An SU(N) antiferromagnet on a graph of eight sites and twelve bonds

Each site has one of N colours A, B, …, and Pᵢⱼ swaps two sites. Enclose the lowest eigenvalue E₀ of
  (a) H = P₁₂ + 4P₂₃ + 4P₂₄ + 3P₂₅ + 3P₂₆ + 4P₃₅ + 4P₃₆ + 4P₄₅ + 4P₄₆ + 3P₅₆ + P₅₇ + P₆₈, with N = 4
  (b) H = P₁₂ + 4P₂₃ + P₂₄ + P₂₅ + P₂₆ + 4P₃₅ + P₃₆ + P₄₅ + 4P₄₆ + P₅₆ + P₅₇ + P₆₈, with N = 4
  (c) H = P₁₂ + 2P₂₃ + 3P₂₄ + 3P₂₅ + 3P₂₆ + 2P₃₅ + 2P₃₆ + 3P₄₅ + 3P₄₆ + 3P₅₆ + P₅₇ + P₆₈, with N = 4

(a) Each swap is ±1, so E₀ ≥ −36. A group of sites is classified by Young diagrams of at most N rows, written by their row lengths. The sum of the swaps of a new site with the group equals the content of the new box, its column minus its row (Jucys and Murphy). Too few colours forbid the lowest contents. The swaps of two new sites with a group add up to their two contents minus their own swap, which must be 1 if their boxes share a row and −1 if they share a column. Split H into the left sides of
  (1/2)(P₂₃ + P₂₄ + P₂₅ + P₃₆ + P₄₆ + P₅₆) ≥ −2: adding 2 and 6 to {3, 4, 5} gives at least 1 − 3 − 1 from (1, 1, 1), −2 − 3 + 1 from (2, 1), −1 + 0 − 1 from (3)
  (1/2)(P₂₃ + P₂₄ + P₂₆ + P₃₅ + P₄₅ + P₅₆) ≥ −2: adding 2 and 5 to {3, 4, 6} gives at least 1 − 3 − 1 from (1, 1, 1), −2 − 3 + 1 from (2, 1), −1 + 0 − 1 from (3)
  P₁₂ + P₂₃ + P₂₄ + P₂₅ + P₂₆ ≥ −3: site 2's box has content at least 1 − N = −3
  2(P₂₃ + P₃₅ + P₃₆ + P₂₄ + P₄₅ + P₄₆) ≥ −8: adding 3 and 4 to {2, 5, 6} gives at least 1 − 3 − 1 from (1, 1, 1), −2 − 3 + 1 from (2, 1), −1 + 0 − 1 from (3)
  (1/2)(P₂₅ + P₃₅ + P₄₅ + P₂₆ + P₃₆ + P₄₆) ≥ −2: adding 5 and 6 to {2, 3, 4} gives at least 1 − 3 − 1 from (1, 1, 1), −2 − 3 + 1 from (2, 1), −1 + 0 − 1 from (3)
  P₂₅ + P₃₅ + P₄₅ + P₅₆ + P₅₇ ≥ −3: site 5's box has content at least −3
  P₂₆ + P₃₆ + P₄₆ + P₅₆ + P₆₈ ≥ −3: site 6's box has content at least −3
The shared terms add up: 1/2 + 1/2 + 1 + 2 = 4 for P₂₃, P₂₄; 1/2 + 1 + 1/2 + 1 = 3 for P₂₅, P₂₆; 1/2 + 2 + 1/2 + 1 = 4 for P₃₆, P₄₆, P₃₅, P₄₅; 1/2 + 1/2 + 1 + 1 = 3 for P₅₆. So E₀ ≥ −23.

For an upper bound, take the antisymmetric states of colours ABCD on sites 1, 4, 7 and 8; ABCD on sites 2, 3, 5 and 6. A swap is −1 within a group, and between groups its mean is the chance that the two colours agree. So ⟨H⟩ = 1/4 + 4·(−1) + 4·(1/4) + 3·(−1) + 3·(−1) + 4·(−1) + 4·(−1) + 4·(1/4) + 4·(1/4) + 3·(−1) + 1/4 + 1/4 = −69/4 = −17.25.

Hence −23 ≤ E₀ ≤ −17.25, a gap of 22% of the trial energy's depth below the spectrum's mean (at 9).

(b) Each swap is ±1, so E₀ ≥ −21. Split H into the left sides of
  (1/2)(P₁₂ + P₂₃ + P₂₄ + P₂₅ + P₂₆) ≥ −3/2: site 2's box has content at least −3
  (1/2)(P₂₃ + P₃₅ + P₃₆ + P₂₄ + P₄₅ + P₄₆) ≥ −2: adding 3 and 4 to {2, 5, 6} gives at least 1 − 3 − 1 from (1, 1, 1), −2 − 3 + 1 from (2, 1), −1 + 0 − 1 from (3)
  (1/2)(P₂₅ + P₃₅ + P₄₅ + P₅₆ + P₅₇) ≥ −3/2: site 5's box has content at least −3
  (1/2)(P₂₆ + P₃₆ + P₄₆ + P₅₆ + P₆₈) ≥ −3/2: site 6's box has content at least −3
  (1/2)P₁₂ + 3P₂₃ + 3P₃₅ + 3P₄₆ + (1/2)P₅₇ + (1/2)P₆₈ ≥ −21/2
Here 1/2 + 1/2 = 1 for P₁₂, P₅₇, P₆₈, P₂₄, P₂₅, P₂₆, P₃₆, P₄₅, P₅₆; 3 + 1/2 + 1/2 = 4 for P₂₃, P₃₅, P₄₆. So E₀ ≥ −17.

For an upper bound, take the antisymmetric states of colours ABCD on sites 1, 4, 6 and 8; ABCD on sites 2, 3, 5 and 7. So ⟨H⟩ = 1/4 + 4·(−1) + 1/4 − 1 + 1/4 + 4·(−1) + 1/4 + 1/4 + 4·(−1) + 1/4 − 1 − 1 = −27/2 = −13.5.

Hence −17 ≤ E₀ ≤ −13.5, a gap of 19% of the trial energy's depth below the spectrum's mean (at 21/4).

(c) Each swap is ±1, so E₀ ≥ −27. Split H into the left sides of
  (1/2)(P₂₃ + P₂₄ + P₂₅ + P₃₆ + P₄₆ + P₅₆) ≥ −2: adding 2 and 6 to {3, 4, 5} gives at least 1 − 3 − 1 from (1, 1, 1), −2 − 3 + 1 from (2, 1), −1 + 0 − 1 from (3)
  (1/2)(P₂₃ + P₂₄ + P₂₆ + P₃₅ + P₄₅ + P₅₆) ≥ −2: adding 2 and 5 to {3, 4, 6} gives at least 1 − 3 − 1 from (1, 1, 1), −2 − 3 + 1 from (2, 1), −1 + 0 − 1 from (3)
  P₁₂ + P₂₃ + P₂₄ + P₂₅ + P₂₆ ≥ −3: site 2's box has content at least −3
  (1/2)(P₂₅ + P₃₅ + P₄₅ + P₂₆ + P₃₆ + P₄₆) ≥ −2: adding 5 and 6 to {2, 3, 4} gives at least 1 − 3 − 1 from (1, 1, 1), −2 − 3 + 1 from (2, 1), −1 + 0 − 1 from (3)
  P₂₅ + P₃₅ + P₄₅ + P₅₆ + P₅₇ ≥ −3: site 5's box has content at least −3
  P₂₆ + P₃₆ + P₄₆ + P₅₆ + P₆₈ ≥ −3: site 6's box has content at least −3
  P₂₄ + P₄₅ + P₄₆ ≥ −3
Here 1 + 1/2 + 1/2 + 1 = 3 for P₂₄, P₄₅, P₄₆; 1/2 + 1/2 + 1 = 2 for P₂₃, P₃₆, P₃₅; 1/2 + 1 + 1/2 + 1 = 3 for P₂₅, P₂₆; 1/2 + 1/2 + 1 + 1 = 3 for P₅₆. So E₀ ≥ −18.

For an upper bound, take the antisymmetric states of colours A on site 1; ABCD on sites 2, 4, 5 and 6; BCD on sites 3, 7 and 8. So ⟨H⟩ = 1/4 + 2·(1/4) + 3·(−1) + 3·(−1) + 3·(−1) + 2·(1/4) + 2·(1/4) + 3·(−1) + 3·(−1) + 3·(−1) + 1/4 + 1/4 = −63/4 = −15.75.

Hence −18 ≤ E₀ ≤ −15.75, a gap of 10% of the trial energy's depth below the spectrum's mean (at 27/4).